The hyperfine ground state of a copper complex with 19 nuclei

A spin 1/2, S₁, has H = Σ A S₁·I (model values, MHz) with 4 × ³¹P (I = 1/2, A = 6), 2 × ³¹P (I = 1/2, A = 5), 4 × ³¹P (I = 1/2, A = 2), 8 × ¹H (I = 1/2, A = −1) and 1 × ⁶³Cu (I = 3/2, A = −8). Bound the lowest energy E₀.

Bounds are rounded outwards (lower ones down, upper ones up), term by term in the sums for δ. Errors come from the printed bounds.

E₀ is at least the sum of the minima of H's parts, and for spins a ≤ b a dot product lies between −a(b+1) and ab. Nucleus by nucleus, E₀ ≥ −4×6×(1/2)×(1/2 + 1) − 2×5×(1/2)×(1/2 + 1) − 4×2×(1/2)×(1/2 + 1) − 8×1×(1/2)×(1/2) − 8×(1/2)×(3/2) = −39.5.

Call the groups' total spins S₂ to S₆. A star of bonds has no sign problem, so by Perron–Frobenius the ground state has each at its largest size, K = 4×1/2 = 2 for S₂, 2×1/2 = 1 for S₃, 4×1/2 = 2 for S₄, 8×1/2 = 4 for S₅ and 3/2 for S₆. Lieb–Mattis gives its total spin, S = |2 + 1 + 2 − 4 − 3/2 − 1/2| = 1. The collinear state gives E₀ ≤ −(1/2)×(6×2 + 5×1 + 2×2 + 1×4 + 8×3/2) = −18.5, and group by group E₀ ≥ −6×(1/2)×(2 + 1) − 5×(1/2)×(1 + 1) − 2×(1/2)×(2 + 1) − 1×(1/2)×4 − 8×(1/2)×(3/2) = −25.

Slice the couplings into nested layers, each with one coupling to a sum of spins S(…):
  S₁·S₂ ≥ −1×(1/2)×(2 + 1) = −1.5
  3 S₁·S(2,3) ≥ −3×(1/2)×(3 + 1) = −6
  2 S₁·S(2,3,4) ≥ −2×(1/2)×(5 + 1) = −6
  −S₁·S₅ ≥ −1×(1/2)×4 = −2
  −8 S₁·S₆ ≥ −8×(1/2)×(3/2) = −6
So E₀ ≥ −21.5.

The negative couplings give at least −8, and the positive ones can be treated better. For spin 1/2 and A > 0 the ground state has every group up and the central spin down, mixed with single flip-flops. Its energy is −ΣAK/2 − δ, where the secular equation reads δ = Σ A²K/(2ΣAK + 2δ − A). Here 2ΣAK = 42 and A²K = 6²×2 = 72, 5²×1 = 25, 2²×2 = 8. The right side falls with δ, so upper and lower bounds alternate, starting from half the largest A:
  δ ≤ 3 gives δ ≥ 72/42 + 25/43 + 8/46 ≥ 1.714 + 0.581 + 0.173 = 2.468
  δ ≥ 2.468 gives δ ≤ 72/40.936 + 25/41.936 + 8/44.936 ≤ 1.759 + 0.597 + 0.179 = 2.535
  δ ≤ 2.535 gives δ ≥ 72/41.07 + 25/42.07 + 8/45.07 ≥ 1.7531 + 0.5942 + 0.1775 = 2.5248
  δ ≥ 2.5248 gives δ ≤ 72/41.0496 + 25/42.0496 + 8/45.0496 ≤ 1.754 + 0.5946 + 0.1776 = 2.5262
So E₀ ≥ −8 − (42/4 + 2.5262) = −21.0262.

From above, couple spins of sizes a and b to c (a ⊗ b → c), step by step. In a coupled state Sᵢ acts as gᵢS(X) (projection theorem), with g = 1 at first. Joining X to Y adds the energy G times the product S(X)·S(Y), where G = Σ A gᵢgⱼ over the bonds between them:
  Align S(1,6) to 2: g = 1/4 for spin 1/2 and 3/4 for spin 3/2, inner bonds −8×0.75 = −6.
  Align S(2,3,4) to 5: g = 1/5 for spin 1 and 2/5 for spin 2.
  S(1,6) with S(2,3,4), 2 ⊗ 5 → 3: product (12 − 6 − 30)/2 = −12, G = 6×(1/4)×(2/5) + 5×(1/5)×(1/4) + 2×(1/4)×(2/5) = 1.05, energy −12.6; g scales by (6 − 12)/12 = −1/2 and 3/2.
  S(1,2,3,4,6) with S₅, 3 ⊗ 4 → 1: product (2 − 12 − 20)/2 = −15, G = −1×(−1/8) = 0.125, energy −1.875.
So E₀ ≤ −6 − 12.6 − 1.875 = −20.475, with S = 1.

Diagonalizing 545 states certifies −20.790 ≤ E₀ ≤ −20.789 MHz. Measured from the upper end, and relative to the 2.289 that it gains below the collinear state, the errors are 817% for nuclei, 184% for groups, 31% for layers, 10% for δ and 14% for the coupled state. At total Sᶻ = 1, ⟨Sᶻ⟩ ≈ 0.216 for S₁, −0.932 for S₂, −0.472 for S₃, −0.984 for S₄, 2.477 for S₅ and 0.695 for S₆.